Testing second-order perturbation theory for a quartic single well

(a) A particle on the line has H = −d²/dx² + V with V = x⁴ − x³/5 + x² (ħ²/2m = 1). E₀ is its lowest energy. Let C be the energy through second order in P = x⁴ − x³/5. First order is too high and the second-order term is negative, which suggests E₀ ≥ C. Prove or refute this.
(b) As in (a), with V = x⁴ − x³/5 + 4x².

Bounds are rounded outwards (lower ones down, upper ones up), energy variances are rounded up, and in the proof C is rounded towards E₀. Gaps and percentages come from the rounded numbers as printed.

(a) Without P the state is φ = e^(−x²/2), at energy 1. Averaging over the normalized φ², x is Gaussian with mean 0 and variance 1/2, so ⟨x⟩ = 0, ⟨x²⟩ = 1/2, ⟨x³⟩ = 0, ⟨x⁴⟩ = 3/4, ⟨x⁵⟩ = 0, ⟨x⁶⟩ = 15/8, ⟨x⁷⟩ = 0 and ⟨x⁸⟩ = 105/16. Then the first order is ⟨x⁴ − x³/5⟩ = 3/4. The correction gφ solves −g″ + 2xg′ = −x⁴ + x³/5 + 3/4, and matching powers gives g = −x⁴/8 + x³/30 − 3x²/8 + x/10. The second order is
  ⟨g(P − 3/4)⟩ = ⟨−x⁸/8 + 7x⁷/120 − 229x⁶/600 + 7x⁵/40 + 59x⁴/800 − x³/40 + 9x²/32 − 3x/40⟩ = −105/128 − 229/320 + 177/3200 + 9/64 = −67/50
so C = 1 + 3/4 − 67/50 = 41/100 = 0.41.

For real W(x), integrating ‖ψ′ + Wψ‖² by parts gives H = A†A + U, with A = d/dx + W and U = V + W′ − W². As A†A ≥ 0, E₀ ≥ inf U, and a number lies under U if the difference can be written with no negative term. With W = ax, U = x⁴ − x³/5 + (1 − a²)x² + a, and inf U is largest near a = 1.27. For W = 4x/3,
  W′ = 4/3 and W² = 16x²/9
  U = x⁴ − x³/5 − 7x²/9 + 4/3
  U − 17/16 = x⁴ − x³/5 − 7x²/9 + 13/48 = (x² − x/10 − 1/2)² + (3/25)(x − 5/12)² + 83x²/900 ≥ 0
so E₀ ≥ 17/16 > 1.062. That exceeds C, so the claim is true here.

Upper bound. The mean energy of any trial state is at least E₀. Take ψ = φ = e^(−5x²/6), so that ψ′/φ = −5x/3. Averaging over the normalized φ², x is Gaussian with mean 0 and variance 3/10, so ⟨x²⟩ = 3/10, ⟨x³⟩ = 0 and ⟨x⁴⟩ = 27/100. Then
  kinetic = ⟨25x²/9⟩ = 5/6
  potential = ⟨x⁴ − x³/5 + x²⟩ = 27/100 + 3/10 = 57/100
and E₀ ≤ 5/6 + 57/100 = 421/300 < 1.404.

So 1.062 ≤ E₀ ≤ 1.404, a gap of 25% of the zero-point energy. Numerically (uncertified) E₀ ≈ 1.3893. On the same scale the lower bound misses it by 24%, and the upper by 1.1%. C = 0.41 lies below the numerical E₀ by 70% of that scale.

(b) Without P the state is φ = e^(−x²), at energy 2. Averaging over the normalized φ², x is Gaussian with mean 0 and variance 1/4, so ⟨x⟩ = 0, ⟨x²⟩ = 1/4, ⟨x³⟩ = 0, ⟨x⁴⟩ = 3/16, ⟨x⁵⟩ = 0, ⟨x⁶⟩ = 15/64, ⟨x⁷⟩ = 0 and ⟨x⁸⟩ = 105/256. Then the first order is ⟨x⁴ − x³/5⟩ = 3/16. The correction gφ solves −g″ + 4xg′ = −x⁴ + x³/5 + 3/16, and matching powers gives g = −x⁴/16 + x³/60 − 3x²/32 + x/40. The second order is
  ⟨g(P − 3/16)⟩ = ⟨−x⁸/16 + 7x⁷/240 − 233x⁶/2400 + 7x⁵/160 + 43x⁴/6400 − x³/320 + 9x²/512 − 3x/640⟩ = −105/4096 − 233/10240 + 129/102400 + 9/2048 = −547/12800
so C = 2 + 3/16 − 547/12800 = 27453/12800 < 2.1448.

Let E₁ be the next level. The harmonic potential V₀ = 49x²/9 has levels eₙ = (7/3)(2n + 1). Since
  V − V₀ + 3/4 = x⁴ − x³/5 − 13x²/9 + 3/4 = (x² − x/10 − 3/4)² + (3/100)(x − 5/2)² + 7x²/450 ≥ 0
min–max gives E₁ ≥ 7 − 3/4 = 25/4. If E₁ ≥ ρ, then (H − E₀)(H − ρ) ≥ 0, so a state of mean energy η < ρ and variance σ² gives Temple's bounds η − σ²/(ρ − η) ≤ E₀ ≤ η.

For ψ = φ = e^(−7x²/6), (H − 2)ψ = (x⁴ − x³/5 − 13x²/9 + 1/3)φ. Averaging over the normalized φ², x is Gaussian with mean 0 and variance 3/14, so ⟨x²⟩ = 3/14, ⟨x³⟩ = 0, ⟨x⁴⟩ = 27/196, ⟨x⁵⟩ = 0, ⟨x⁶⟩ = 405/2744, ⟨x⁷⟩ = 0 and ⟨x⁸⟩ = 1215/5488. Then
  (ψ, (H − 2)ψ) = ⟨x⁴ − x³/5 − 13x²/9 + 1/3⟩ = 27/196 − 13/42 + 1/3 = 95/588
  ‖(H − 2)ψ‖² = ⟨x⁸ − 2x⁷/5 − 641x⁶/225 + 26x⁵/45 + 223x⁴/81 − 2x³/15 − 26x²/27 + 1/9⟩ = 1215/5488 − 5769/13720 + 223/588 − 13/63 + 1/9 = 6991/82320
so η = 2 + 95/588 = 1271/588 and σ² = 6991/82320 − (95/588)² < 0.0589. Thus E₀ ≥ 1271/588 − 0.0589/(25/4 − 1271/588) > 2.1471. That exceeds C, so the claim is true here.

So 2.1471 ≤ E₀ ≤ 2.1616, a gap of 0.67% of the zero-point energy. Numerically (uncertified) E₀ ≈ 2.15793. On the same scale the lower bound misses it by 0.50%, and the upper by 0.17%. C ≈ 2.14477 lies below the numerical E₀ by 0.61% of that scale.